The saturation field of the periodic Anderson model on the ladder with unequal legs

Spin-½ electrons move on an infinite one-dimensional lattice with sites A and B in each cell. Each site i also has a second orbital, labelled i′. Each cell's bonds, with the far end's cell offset in brackets, are of three types:
  α (one leg): A–A(1), with t = 1
  β (the other leg): B–B(1), with t = 0.5
  γ (rungs): A–B, with t = 0.5
Each site has three bonds.

  H = −Σ_bonds t T_ij + Σ_sites [U₂ d_i′ + ε′ n_i′ − v T_ii′],

with T_ij = Σ_σ (c†_iσ c_jσ + h.c.), n_i = n_i↑ + n_i↓ and d_i = n_i↑ n_i↓. Here U₂ = 6, ε′ = −3 and v = 0.75. There are n = 2 electrons per site, or 4 per cell. A field adds −ω times the total Sᶻ. What is the least ω = ω_c at which the state with all spins up is a ground state?

Bounds are rounded outwards (lower ones down, upper ones up), and Lanczos's values of Δ up. Percentages come from the printed bounds.

A lower bound on ω_c. The polarized state cannot hop, and is an eigenstate of H with energy −3 per site. If one flipped spin changes H by Δ, a dilute gas of them wins for ω < −Δ. Apply S⁻_A, summed over the cells R with phase exp(ikR) at k = π. Lanczos's recursion from this state has the diagonal elements 0, 27/77, ≈1.2158, ≈1.0098, ≈1.5679 and squared couplings 9.625, ≈7.9339, ≈8.9873, ≈8.7614. Numbers marked ≈ are rounded from exact fractions, which the later steps use. Two vectors give Δ = 27/154 − √(729/23716 + 9.625) ≤ −2.9320, and further ones −3.7818, −4.1533 and −4.3337.
A larger basis has every configuration, up to translation, that H reaches in a few steps from a flip within one site. With 152 of them, the lowest Δ is about −1.719 at k = 0, −2.089 at π/6, −2.819 at π/3, −3.489 at π/2, −4.023 at 2π/3, −4.366 at 5π/6 and −4.484 at π. At k = π the proved bounds are:
steps | configurations | ω_c is at least
1 | 26 | 3.1714
2 | 56 | 3.9878
3 | 88 | 4.2859
4 | 120 | 4.4165
6 | 184 | 4.5239
9 | 280 | 4.5777
12 | 376 | 4.5980
The flip can also fall apart. A hole at k = π changes H by at most −2.3129, and a distant down electron at k = 0 by at most −2.3129, so ω_c ≥ 4.6258, which is better.

An upper bound. Spread the terms of one cell of H − ωSᶻ over equivalent places in a cluster operator h, or in several (I, II, …). The whole is then a positive sum of symmetric copies of these, so if all spins up is lowest in each, it is an exact ground state. The table has the least ω for which this was proved, with each type of term's total shared equally and with the shares optimized. In equal sharing, each of several clusters counts once for every symmetric copy that it has per cell. Sites are named by position, so B1 is site B of cell 1.
row | sites | bonds | equal weights | optimized | excess over 4.6258 | seconds
(a) | A0 A1; A0 B0; B0 B1 | 1α; 1γ; 1β | 6.186 | 4.629 | 0.069% | 0.5
(b) | A0 B0 A1; A0 B0 B1 | 1α 1γ; 1β 1γ | 6.368 | 4.629 | 0.069% | 1
(c) | A0 B0 A1 B1 | 1α 1β 2γ | 4.628 | 4.628 | 0.048% | 11

Row (a), with sites numbered from 1 as listed, has bonds α 12 in I, γ 12 in II and β 12 in III. At ω = 4.63, take
  h on I = −0.75(T_11′ + T_22′)/2 − T_12 + 6(d_1′ + d_2′)/2 − 3(n_1′ + n_2′)/2 − 4.215(Sᶻ_1 + Sᶻ_2)/2 − 4.629(Sᶻ_1′ + Sᶻ_2′)/2.
  h on II = −0.298 T_22′ − 0.5 T_12 + 2.789 d_2′ − 1.393 n_2′ − 0.415 Sᶻ_1 − 0.001 Sᶻ_1′ − 2.5 Sᶻ_2 − 1.408 Sᶻ_2′.
  h on III = −0.452(T_11′ + T_22′)/2 − 0.5 T_12 + 3.211(d_1′ + d_2′)/2 − 1.607(n_1′ + n_2′)/2 − 2.13(Sᶻ_1 + Sᶻ_2)/2 − 3.222(Sᶻ_1′ + Sᶻ_2′)/2.
All spins up has −7.422, −3.555 and −4.283. With Sᶻ lower by ½, 1, 3/2, … the lowest levels exceed that by about 0.0008, 0.0003, 1.83, 2.30, 4.19, 4.62, 6.73, 8.84 on I; 0.0004, 0.0008, 0.001, 0.002, 1.29, 1.35, 2.84, 4.32 on II; 0.0007, 0.0008, 0.95, 1.57, 2.60, 3.19, 4.27, 5.35 on III. So ω_c ≤ 4.63. The table's 4.629 has a separate certificate, not shown, with less rounded coefficients.

Result: 4.6258 ≤ ω_c ≤ 4.628. So no larger complex can lie more than 0.0022 per flip below the best of the trial states. The upper bound comes from row (c), by a separate certificate that is not shown.